A one-dimensional complex A₃BC with contact forces

The real line holds three bosons A of mass 2 and charge −1, one particle B of mass 5 and charge −1 and one particle C of mass 2 and charge 4. H = Σpᵢ²/2mᵢ + Σgᵢⱼδ(xᵢ − xⱼ) over ten pairs (ħ = 1), with the charges' products g(AA) = 1, g(AB) = 1, g(AC) = −4 and g(BC) = −4. Is A₃BC stable, and where is the bottom E of its spectrum?

Decimal bounds are rounded outwards (lower ones down, upper ones up). Percentages come from the printed bounds.

A pair of reduced mass μ has the cusp exp(−κ|x|), with κ = −μg: κ(AA) = −1 × 1 = −1, κ(AB) = −1 × 10/7 = −10/7, κ(AC) = 4 × 1 = 4 and κ(BC) = 4 × 10/7 = 40/7. So AC is bound at −½ × 4 × 4 = −8 and BC is bound at −½ × 40/7 × 4 = −80/7.

Hall–Post: the internal kinetic energy is the sum of the pairs' relative ones with weights (mᵢ + mⱼ)/13, and each weight divides that pair's energy. Dropping the AA and AB repulsion leaves E ≥ −3 × 8/(4/13) − (80/7)/(7/13) = −4862/49 ≥ −99.2245.

Barta: E is at least the least Hψ/ψ of any positive ψ. The product ψ of the ten cusps cancels every δ, and decays in each gap at the rate a = Σκ of the pairs spanning it. With vᵢ = −∂ᵢ ln ψ/mᵢ, the ten orderings up to reflection have
ordering | a | v | Hψ/ψ = −Σ½mv² | probability
AAABC | 4/7, 22/7, 54/7, 124/7 | −2/7, −9/7, −16/7, −2, 62/7 | −4675/49 | 0.0078
AAACB | 4/7, 22/7, 54/7, 10/7 | −2/7, −9/7, −16/7, 22/7, 2/7 | −835/49 | 0.0968
AABAC | 4/7, 22/7, 72/7, 124/7 | −2/7, −9/7, −10/7, −26/7, 62/7 | −4855/49 | 0.0059
AABCA | 4/7, 22/7, 72/7, 4/7 | −2/7, −9/7, −10/7, 34/7, 2/7 | −1495/49 | 0.1815
AACAB | 4/7, 22/7, 34/7, 10/7 | −2/7, −9/7, −6/7, 12/7, 2/7 | −275/49 | 0.1538
AACBA | 4/7, 22/7, 34/7, 4/7 | −2/7, −9/7, −6/7, 6/7, 2/7 | −215/49 | 0.3844
ABAAC | 4/7, 34/7, 72/7, 124/7 | −2/7, −6/7, −19/7, −26/7, 62/7 | −4975/49 | 0.0038
ABACA | 4/7, 34/7, 72/7, 4/7 | −2/7, −6/7, −19/7, 34/7, 2/7 | −1615/49 | 0.1175
ACAAB | 4/7, 72/7, 34/7, 10/7 | −2/7, −34/7, 19/7, 12/7, 2/7 | −1675/49 | 0.0470
BAAAC | 10/7, 34/7, 72/7, 124/7 | −2/7, −12/7, −19/7, −26/7, 62/7 | −5035/49 | 0.0015
The least value, in BAAAC, proves E ≥ −5035/49 ≥ −102.7552. The probabilities go as 1/Πa, and averaging with their unrounded values gives E ≤ −17.0820.

The v need not be a gradient. Squaring ∂ᵢ + mᵢvᵢ proves E ≥ −max Σ½mv² whenever the separation speeds of two neighbours, before and after their exchange, add up to at least −2g: −2 for AA, −2 for AB, 8 for AC and 8 for BC. The optimum rounds to this, with v reversed and negated in mirror images.
ordering | v | Σ½mv²
AAABC | 0, −0.56, −1.56, −1.18, 5.06 | 31.8318
AAACB | −1.22, −2.22, −3.22, 0.65, 2.41 | 31.72795
AABAC | 0, −0.21, −0.6, −2.98, 4.69 | 31.8206
AABCA | −0.8, −1.8, −1.59, 3.12, 3.45 | 31.83715
AACAB | −2.31, −3.31, −0.97, 3.16, 1.37 | 31.91095
AACBA | −2.33, −3.33, −1.25, 2.04, 1.83 | 31.8332
ABAAC | 0, −0.1, −1.71, −2.71, 4.64 | 31.8228
ABACA | −0.55, −0.96, −3.17, 2.75, 3.4 | 31.7779
ACAAB | −3.35, −2.66, 3, 2, 0.41 | 31.71835
BAAAC | 0, −0.58, −1.58, −2.58, 4.73 | 31.8621
In AABCA, for instance, AA has 2 × (−1) = −2, AB has 0.21 − 2.21 = −2 with ABACA, BC has 4.71 + 3.29 = 8 with AACBA and CA has 0.33 + 7.67 = 8 with AABAC. Hence E ≥ −31.91095.

For an upper bound, let the rate in a gap depend freely on the two groups that it separates: a = 3.2 for A–A₂BC, 5.9 for B–A₃C, 13.2 for C–A₃B, 6.8 for A₂–ABC, 8.8 for AB–A₂C, 11.2 for AC–A₂B and 10.1 for BC–A₃.
ordering | probability | v | Σ½mv² | contacts Σga
AAABC | 0.0484 | −1.6, −1.8, −1.65, −0.62, 6.6 | 53.04 | 3.2 + 6.8 + 10.1 − 52.8 = −32.7
AAACB | 0.1082 | −1.6, −1.8, −1.65, 2.1, 1.18 | 16.41 | 3.2 + 6.8 − 40.4 − 23.6 = −54
AABAC | 0.0436 | −1.6, −1.8, −0.88, −1, 6.6 | 52.30 | 3.2 + 6.8 + 11.2 − 52.8 = −31.6
AABCA | 0.1800 | −1.6, −1.8, −0.88, 4, 1.6 | 26.30 | 3.2 + 6.8 − 44.8 − 12.8 = −47.6
AACAB | 0.1242 | −1.6, −1.8, −1, 1.45, 1.18 | 12.38 | 3.2 − 27.2 − 35.2 + 5.9 = −53.3
AACBA | 0.2291 | −1.6, −1.8, −1, 1.12, 1.6 | 12.50 | 3.2 − 27.2 − 35.2 + 3.2 = −56
ABAAC | 0.0337 | −1.6, −1.12, −1.2, −1, 6.6 | 51.70 | 3.2 + 8.8 + 11.2 − 52.8 = −29.6
ABACA | 0.1391 | −1.6, −1.12, −1.2, 4, 1.6 | 25.70 | 3.2 + 8.8 − 44.8 − 12.8 = −45.6
ACAAB | 0.0754 | −1.6, −4, 1.2, 1.45, 1.18 | 25.58 | −12.8 − 44.8 + 8.8 + 5.9 = −42.9
BAAAC | 0.0183 | −1.18, −1.45, −1.2, −1, 6.6 | 51.58 | 5.9 + 8.8 + 11.2 − 52.8 = −26.9
The unrounded entries give E ≤ −23.9410, and sums of 3, 8 and 24 such functions, with identical particles told apart and then symmetrized, give −24.9732, −25.5295 and −25.8052 (4.2 s).

Against E ≤ −25.8052, relative gaps are 285% for Hall–Post, 298% for Barta and 23% for the unrounded v, whose bound is −31.8152 (30 ms). Dropping the AA repulsion lowers that to −36.224. Dropping the AB repulsion lowers that to −37.154.

The same bound on the fragments gives thresholds of at least −26.2100 for A + A₂BC, at least −21.8368 for B + A₃C, at least −19.4427 for A₂ + ABC, at least −15.3901 for AB + A₂C, −80/7 for BC + A₃, −8 for AC + A₂B and 0 for C + A₃B. The upper bound is not below the value for A + A₂BC, so stability is left open.